Where Temple's bound loses for ¹Σg⁺, ³Σu⁺ and ¹Σu⁺ in BH₂⁵⁺ (line, R = 0.6 bohr)

Two electrons move in the continuum around fixed nuclei: H(1), B and H(2) lie on a line in that order, with spacing R, where R = 0.6. In atomic units Ĥ = h₁ + h₂ + 1/r₁₂, with h = −∇²/2 − 1/r_H(1) − 5/r_B − 1/r_H(2). Energies omit the nuclear repulsion, 2·5/0.6 + 1/1.2 = 17.5. The point group is D∞h, of whose rotations about the z axis only multiples of 45° are used to sort the states. In each of the sectors ¹Σg⁺ (totally symmetric), ³Σu⁺ (transforming like z) and ¹Σu⁺, the levels are E₀ ≤ E₁ ≤ …, with each multiplet counted once. How is a trial function's residual spread over kinetic energy, and what does weighting it gain?

Bounds are rounded outwards (lower ones and ρ down, upper ones up), and gaps and percentages come from the printed numbers. Gaps, w and w·m are rounded up, and shares of ‖r‖² down.

Certified lower bounds on the levels of h include −15.821 (1σg), −6.233 (1σu), −5.206 (2σg), −2.933 (3σg), −2.688 (2σu) and −1.562 (3σu). Their sums bound the levels of Ĥ, as the repulsion is positive. Bazley's projection, 1/r₁₂ ≥ (Q r₁₂ Q)⁻¹ with Q spanned by the pairs of 43 orbitals, restores part of it:

sector | some low configurations without repulsion | Bazley's E₀ ≥ | Bazley's E₁ ≥
¹Σg⁺ | (1σg)² −31.642, 1σg 2σg −21.027, 1σg 3σg −18.754 | −28.843 | −19.756
³Σu⁺ | 1σg 1σu −22.054, 1σg 2σu −18.509, 1σg 3σu −17.383 | −20.751 | −17.883
¹Σu⁺ | 1σg 1σu −22.054, 1σg 2σu −18.509, 1σg 3σu −17.383 | −20.555 | −17.843

For a normalized ψ of K symmetrized correlated Gaussians, λ = ⟨Ĥ⟩ is an upper bound and r = (Ĥ − λ)ψ is the residual. If λ < ρ ≤ E₁, then (Ĥ − E₀)(Ĥ − ρ) ≥ 0, which gives Temple's E₀ ≥ λ − ‖r‖²/(ρ − λ). Even with half its kinetic energy, h is certified to stay above −29. So with T the electrons' kinetic energy and any s > 0, Ĥ + c ≥ (T + s)/2 for c = 58 + s/2. Dividing the product by Ĥ + c discounts the residual's short wavelengths, and gives the weighted bound E₀ ≥ λ − μ(ρ + c)/(ρ − λ) for a certified μ ≥ 2⟨r|(T + s)⁻¹|r⟩. Both norms are rounded up far enough to cover the rounding of λ.

Both norms come from m(t) = ⟨r|exp(−tT)|r⟩, in which kinetic energies above about 1/t are damped: ‖r‖² = m(0), and μ must be at least 2∫exp(−st)m(t)dt over t > 0. That integrand is convex, so trapezoids overestimate it, and any μ ≥ Σ w·m will do. The weight w is exp(−st) times the lengths of the intervals beside t, with 2/s for the unbounded one. Each sector's first table has m for several bases, and that sum for the largest, all rounded up. Its second compares some smaller bases' gaps with their error, estimated by the height δ of their λ above the best one.

¹Σg⁺ has ρ = −19.756, s = 20 and c = 68:

t | m, K = 8 | m, K = 32 | m, K = 128 | w | w·m
0 | 99.6 | 13.4 | 3.05 | 5.00×10⁻⁸ | 1.53×10⁻⁷
5×10⁻⁸ | not computed | not computed | 0.659 | 2.00×10⁻⁷ | 1.32×10⁻⁷
2×10⁻⁷ | not computed | not computed | 0.133 | 9.50×10⁻⁷ | 1.27×10⁻⁷
1×10⁻⁶ | not computed | not computed | 0.0243 | 4.80×10⁻⁶ | 1.17×10⁻⁷
5×10⁻⁶ | not computed | 1.39 | 0.00714 | 1.90×10⁻⁵ | 1.36×10⁻⁷
2×10⁻⁵ | 46.2 | 0.647 | 0.00266 | 9.50×10⁻⁵ | 2.53×10⁻⁷
0.0001 | 18.2 | 0.212 | 0.000849 | 0.000480 | 4.08×10⁻⁷
0.0005 | 5.90 | 0.0603 | 0.000250 | 0.00189 | 4.73×10⁻⁷
0.002 | 1.86 | 0.0142 | 7.01×10⁻⁵ | 0.00913 | 6.41×10⁻⁷
0.01 | 0.284 | 0.00236 | 7.46×10⁻⁶ | 0.0393 | 2.94×10⁻⁷
0.05 | 0.0419 | 0.000315 | 4.51×10⁻⁷ | 0.0516 | 2.33×10⁻⁸

The sum is at most 2.76×10⁻⁶. With μ = 2.76×10⁻⁶ and λ = −28.6447495 the gap is 2.76×10⁻⁶·48.244/8.8887495 ≤ 0.0000150, against Temple's 3.05/8.8887495 ≤ 0.344. So E₀ ∈ [−28.6447645, −28.6447495].

K | λ | δ | ‖r‖² | μ | Temple gap/δ | weighted gap/δ
2 | −28.130 | 0.515 | 301 | 1.09 | 70 | 12
4 | −28.509 | 0.136 | 206 | 0.295 | 173 | 12
8 | −28.621 | 0.0237 | 99.6 | 0.0567 | 474 | 13
16 | −28.6420 | 0.00275 | 45.2 | 0.00682 | 1850 | 13
32 | −28.64452 | 0.000230 | 13.4 | 0.000609 | 6555 | 14

³Σu⁺ has ρ = −17.883, s = 20 and c = 68:

t | m, K = 8 | m, K = 32 | m, K = 128 | w | w·m
0 | 73.3 | 13.0 | 2.32 | 2.00×10⁻⁷ | 4.64×10⁻⁷
2×10⁻⁷ | not computed | not computed | 0.252 | 1.00×10⁻⁶ | 2.52×10⁻⁷
1×10⁻⁶ | not computed | not computed | 0.0487 | 4.80×10⁻⁶ | 2.34×10⁻⁷
5×10⁻⁶ | not computed | 2.06 | 0.0133 | 1.90×10⁻⁵ | 2.53×10⁻⁷
2×10⁻⁵ | not computed | 0.711 | 0.00475 | 9.50×10⁻⁵ | 4.52×10⁻⁷
0.0001 | 19.7 | 0.278 | 0.00175 | 0.000480 | 8.40×10⁻⁷
0.0005 | 4.84 | 0.101 | 0.000706 | 0.00189 | 1.34×10⁻⁶
0.002 | 1.78 | 0.0387 | 0.000258 | 0.00913 | 2.36×10⁻⁶
0.01 | 0.510 | 0.00878 | 5.25×10⁻⁵ | 0.0393 | 2.07×10⁻⁶
0.05 | 0.0765 | 0.000751 | 6.50×10⁻⁶ | 0.0516 | 3.36×10⁻⁷

The sum is at most 8.61×10⁻⁶. With μ = 8.61×10⁻⁶ and λ = −20.734037 the gap is 8.61×10⁻⁶·50.117/2.851037 ≤ 0.000152, against Temple's 2.32/2.851037 ≤ 0.814. So E₀ ∈ [−20.734189, −20.734037].

K | λ | δ | ‖r‖² | μ | Temple gap/δ | weighted gap/δ
1 | −18.776 | 1.96 | 176 | 2.77 | 101 | 79
2 | −20.190 | 0.544 | 176 | 0.838 | 140 | 33
4 | −20.587 | 0.147 | 122 | 0.251 | 307 | 32
8 | −20.698 | 0.0360 | 73.3 | 0.0664 | 723 | 33

¹Σu⁺ has ρ = −17.843, s = 20 and c = 68:

t | m, K = 8 | m, K = 32 | m, K = 128 | w | w·m
0 | 67.7 | 15.5 | 2.38 | 2.00×10⁻⁷ | 4.76×10⁻⁷
2×10⁻⁷ | not computed | not computed | 0.308 | 1.00×10⁻⁶ | 3.08×10⁻⁷
1×10⁻⁶ | not computed | not computed | 0.0752 | 4.80×10⁻⁶ | 3.61×10⁻⁷
5×10⁻⁶ | not computed | 3.06 | 0.0228 | 1.90×10⁻⁵ | 4.34×10⁻⁷
2×10⁻⁵ | not computed | 0.939 | 0.00824 | 9.50×10⁻⁵ | 7.83×10⁻⁷
0.0001 | 15.6 | 0.341 | 0.00233 | 0.000480 | 1.12×10⁻⁶
0.0005 | 4.60 | 0.122 | 0.000713 | 0.00189 | 1.35×10⁻⁶
0.002 | 1.97 | 0.0421 | 0.000252 | 0.00913 | 2.31×10⁻⁶
0.01 | 0.591 | 0.0110 | 4.60×10⁻⁵ | 0.0393 | 1.81×10⁻⁶
0.05 | 0.0996 | 0.00149 | 3.34×10⁻⁶ | 0.0516 | 1.73×10⁻⁷

The sum is at most 9.13×10⁻⁶. With μ = 9.13×10⁻⁶ and λ = −20.497065 the gap is 9.13×10⁻⁶·50.157/2.654065 ≤ 0.000173, against Temple's 2.38/2.654065 ≤ 0.897. So E₀ ∈ [−20.497238, −20.497065].

K | λ | δ | ‖r‖² | μ | Temple gap/δ | weighted gap/δ
1 | −18.520 | 1.98 | 184 | 2.85 | 137 | 107
2 | −19.964 | 0.533 | 181 | 0.837 | 160 | 37
4 | −20.354 | 0.143 | 125 | 0.249 | 348 | 35
8 | −20.460 | 0.0371 | 67.7 | 0.0694 | 697 | 36

At most 2.72 m(t) of ‖r‖² can lie at kinetic energies T < 1/t, so the rest lies higher. That share is shown for the largest basis, using a lower bound on its ‖r‖². The table also gives the factors by which the error and the two norms fall as K grows, and the enclosure's width relative to the ionization energy (the ion's ground energy, from a separate trial function, less this level's upper bound: −15.820 + 28.644 = 12.824 for ¹Σg⁺, −15.820 + 20.734 = 4.914 for ³Σu⁺, −15.820 + 20.497 = 4.677 for ¹Σu⁺).

sector | share of ‖r‖² | K | δ falls by | μ by | ‖r‖² by | width | seconds for the largest basis
¹Σg⁺ | 1 − 2.72·0.133/3.03 ≥ 88% at T > 5000000 | 8 → 32 | 103 | 93 | 7.4 | 0.00012% | 19
³Σu⁺ | 1 − 2.72·0.252/2.31 ≥ 70% at T > 5000000 | 2 → 8 | 15 | 13 | 2.4 | 0.0031% | 19
¹Σu⁺ | 1 − 2.72·0.0752/2.37 ≥ 91% at T > 1000000 | 2 → 8 | 14 | 12 | 2.7 | 0.0037% | 18